A correlation in the three-state Potts ferromagnet on the diamond lattice

The infinite diamond lattice has sites A and B in each cell (x,y,z). The bonds are A–B, A–B(−1,0,0), A–B(0,−1,0), A–B(0,0,−1) and their translates, where a bare letter means cell 0. Each site has one of the colours a, b, c, and δᵢⱼ is 1 for equal colours and 0 otherwise. The Boltzmann weight has a factor (3/2)^δᵢⱼ for each bond. Bound ⟨δᵢⱼ⟩ on sites A and B(−1,0,0), averaged over the lattice's symmetries, in any periodic Gibbs state.

Bounds are rounded outwards (lower ones down, upper ones up), and the gaps between them come from the printed numbers.

Averaging over lattice symmetries and permuting the colours keeps a state Gibbs. In a Gibbs state any finite set of free sites has Boltzmann probabilities given its boundary (the Dobrushin–Lanford–Ruelle equations), but the boundary's distribution is unknown. So any quantity's average lies between its least and greatest conditional mean, and terms that average to zero by symmetry may be added to it first. The tables give these conditional means, with one boundary state for each distinct row of means, and in each ⟨X⟩ is the wanted average.

Let site 0 = A be free, with the boundary 1 = B, 2 = B(−1,0,0), 3 = B(0,−1,0), 4 = B(0,0,−1). Take X = (δ₀₁ + δ₀₂ + δ₀₃ + δ₀₄)/4.
boundary | odds a:b:c | X
aaaa | 81:16:16 | 81/113
aaab | 27:12:8 | 93/188
aabb | 9:9:4 | 9/22
aabc | 3:2:2 | 5/14
X is least at aabc, so ⟨X⟩ ≥ 5/14. X is greatest at aaaa, so ⟨X⟩ ≤ 81/113.

Let sites 0 = B(−1,0,0) and 1 = A be free, with the boundary 2 = A(−1,0,0), 3 = A(−1,1,0), 4 = A(−1,0,1), 5 = B, 6 = B(0,−1,0), 7 = B(0,0,−1). Take X = δ₀₁, Y = (δ₀₂ + δ₀₃ + δ₀₄ + δ₁₅ + δ₁₆ + δ₁₇)/6, V = (δ₀₅ + δ₀₆ + δ₀₇ + δ₁₂ + δ₁₃ + δ₁₄)/6 and W = (δ₂₃ + δ₂₄ + δ₃₄ + δ₅₆ + δ₅₇ + δ₆₇)/6. By symmetry ⟨X⟩ = ⟨Y⟩ and ⟨V⟩ = ⟨W⟩.
boundary | X | Y | V | W | X + (7/10)(X − Y) − (7/24)(V − W) | X + (21/20)(X − Y) − (1/9)(V − W)
aaaaaa | 0.5644 | 0.6698 | 0.6698 | 1 | 0.587 | 0.490
aaaaab | 51/103 | 0.5455 | 0.5060 | 2/3 | 0.507 | 0.460
aaaabb | 21/50 | 0.5205 | 0.3486 | 2/3 | 0.442 | 0.350
aaaabc | 3/7 | 62/129 | 320/903 | 1/2 | 0.435 | 0.390
aaabbb | 248/699 | 141/233 | 0.216 | 1 | 0.408 | 0.179
aaabbc | 18/49 | 0.5064 | 205/931 | 2/3 | 0.400 | 0.271
aabaab | 7/15 | 74/171 | 74/171 | 1/3 | 0.461 | 0.491
aabaac | 387/851 | 366/851 | 0.40031 | 1/3 | 0.452 | 0.473
aababb | 62/141 | 179/423 | 160/423 | 1/3 | 0.438 | 0.452
aababc | 3/7 | 43/114 | 271/798 | 1/6 | 0.414 | 0.463
aabacc | 9/22 | 347/836 | 63/209 | 1/3 | 0.414 | 0.406
aabbcc | 162/415 | 34/83 | 64/249 | 1/3 | 0.399 | 0.379
abcabc | 3/7 | 1/3 | 1/3 | 0 | 1003/2520 | 929/1890
X + (7/10)(X − Y) − (7/24)(V − W) is least at abcabc, so ⟨X⟩ ≥ 1003/2520. X + (21/20)(X − Y) − (1/9)(V − W) is greatest at abcabc, so ⟨X⟩ ≤ 929/1890.

Using every such identity gives a linear program for the boundary states' probabilities. Each row below adds one set of free sites, which replaces any that it contains. Gaps are relative to |⟨δᵢⱼ⟩ − 1/3|, the distance from random states, which is 0.101 at the last row's midpoint.
region added | unknowns | ⟨δᵢⱼ⟩ ≥ | ⟨δᵢⱼ⟩ ≤ | gap | time
each single site | 4 | 0.357 | 0.717 | 356% | 0.01 s
B(−1,0,0), A | 22 | 0.398 | 0.492 | 93% | 0.01 s
B(0,−1,0), A(1,−1,0), A | 314 | 0.418 | 0.451 | 33% | 0.3 s

In row 2, the range is [0.354, 0.565] from one region and its own symmetries alone, the same with identities between single sites and [0.398, 0.492] with those between pairs. With the weight (3/2)^(δᵢⱼ) changed to w^(δᵢⱼ), row 2 gives [0.360, 0.369] at w = 8/7, [0.375, 0.400] at w = 5/4, [0.423, 0.711] at w = 2 and [0.443, 0.935] at w = 3.